The best order of 8 unequal parallel dipoles on a ring

8 classical particles move on a circle of radius 1: 6 of kind A (moment q = 1) and 2 of kind B (moment q = 4). A pair at chord distance r adds qq′/r³. Find the order in the ground state, and enclose its energy E₀.

Bounds, including the cost of other orders, are rounded outwards (lower ones down, upper ones up), and the closest rival's energy down and its slack up. Percentages come from the printed bounds.

Clusters first. Each pair is best off diametrically opposite, which gives AA 15 × 0.125, AB 12 × 0.5, BB 1 × 2. So E₀ ≥ 9.875. The sum of a triple's three such pair energies has the minimum (certified as below) AAA 0.577 (×20), AAB 1.616 (×30), ABB 4.212 (×6). Each pair lies in 6 triples, and dividing the total by 6 gives E₀ ≥ 14.21. The 70 clusters of 4, divided by 15, give 19.44. The 56 clusters of 5, divided by 20, give 25.80.

In a fixed cyclic order a pair's angle θ stays between 0 and 2π, and with r = 2 sin(θ/2) its energy has a second derivative of at least (3/32)qq′. Under shifts δ with Σqδ = 0, the pairs' Taylor terms ½ × (3/32)qq′(δ − δ′)² add up to (21/32)Σqδ², as Σq = 14. So trial angles with net torques G (per radian) bound their whole order by E ≥ E_trial − Σ (8/21)G²/q. Take AAABAAAB at 0, 37.6, 75.2, 127.6, 180, 217.6, 255.2, 307.6 degrees. For each later particle, a row gives the distance, the pair energy and the torque on that particle, each calculated from the angles.
A₁ | 0.645, 3.7348, 16.456 | 1.22, 0.55031, 1.072 | 1.795, 0.69218, 0.511 | 2, 0.125, 0 | 1.893, 0.14735, −0.075 | 1.585, 0.25134, −0.29 | 0.883, 5.80979, −17.711
A₂ | 0.645, 3.7348, 16.456 | 1.414, 1.41421, 2.121 | 1.893, 0.14735, 0.075 | 2, 0.125, 0 | 1.893, 0.14735, −0.075 | 1.414, 1.41421, −2.121
A₃ | 0.883, 5.80979, 17.711 | 1.585, 0.25134, 0.29 | 1.893, 0.14735, 0.075 | 2, 0.125, 0 | 1.795, 0.69218, −0.511
B₄ | 0.883, 5.80979, 17.711 | 1.414, 1.41421, 2.121 | 1.795, 0.69218, 0.511 | 2, 2, 0
A₅ | 0.645, 3.7348, 16.456 | 1.22, 0.55031, 1.072 | 1.795, 0.69218, 0.511
A₆ | 0.645, 3.7348, 16.456 | 1.414, 1.41421, 2.121
A₇ | 0.883, 5.80979, 17.711
particle | G | slack
A₁ | 0.037 | 0.00052
A₂ | 0 | 0
A₃ | −0.037 | 0.00052
B₄ | 0 | 0
A₅ | 0.037 | 0.00052
A₆ | 0 | 0
A₇ | −0.037 | 0.00052
B₈ | 0 | 0
The rows' pair energies sum to 11.31077 + 6.98292 + 7.02566 + 9.91618 + 4.97729 + 5.14901 + 5.80979. The minimum for AAABAAAB is therefore in [51.1695, 51.1717].

trial for AAABAAAB | lower | upper | gap/E₀
equal spacing | −816 | 58 | 1700%
equilibrium rounded to 5° | −115 | 52 | 326%
equilibrium rounded to 1° | 44.6 | 51.2 | 13%
equilibrium rounded to 0.1° | 51.1695 | 51.1717 | 0.0043%
Measured from the final upper bound, the cluster bounds leave 81%, 72%, 62% and 50%.

The closest rival, AAAABAAB, taken at 0, 37.4, 74.5, 112, 164.3, 216.9, 255, 307.7, has the torques −0.0426, 0.0484, 0.1458, −0.1417, −0.0494, 0.0735, 0.0669, −0.1009, so it can't go below its energy less its slack, 51.2498 − 0.0223 = 51.2275. Certifying all 4 orders (up to rotation and reflection) at their equilibria, in interval arithmetic, took under 0.01 s.
rank | order | spacings, each to the nearest degree | E, at least
1 | AAABAAAB | 38, 38, 52, 52, 38, 38, 52, 52 | 51.17162
2 | AAAABAAB | 37, 37, 37, 52, 53, 38, 53, 52 | 51.2496
3 | AAAAABAB | 37, 37, 37, 37, 52, 54, 54, 52 | 51.588
4 | AAAAAABB | 37, 37, 37, 37, 37, 52, 72, 52 | 52.87
The first equilibrium's energy is at most 51.17163. So 51.17162 ≤ E₀ ≤ 51.17163, and the ground state is AAABAAAB. Any inequivalent order costs at least 0.077 more, about 0.15% of E₀.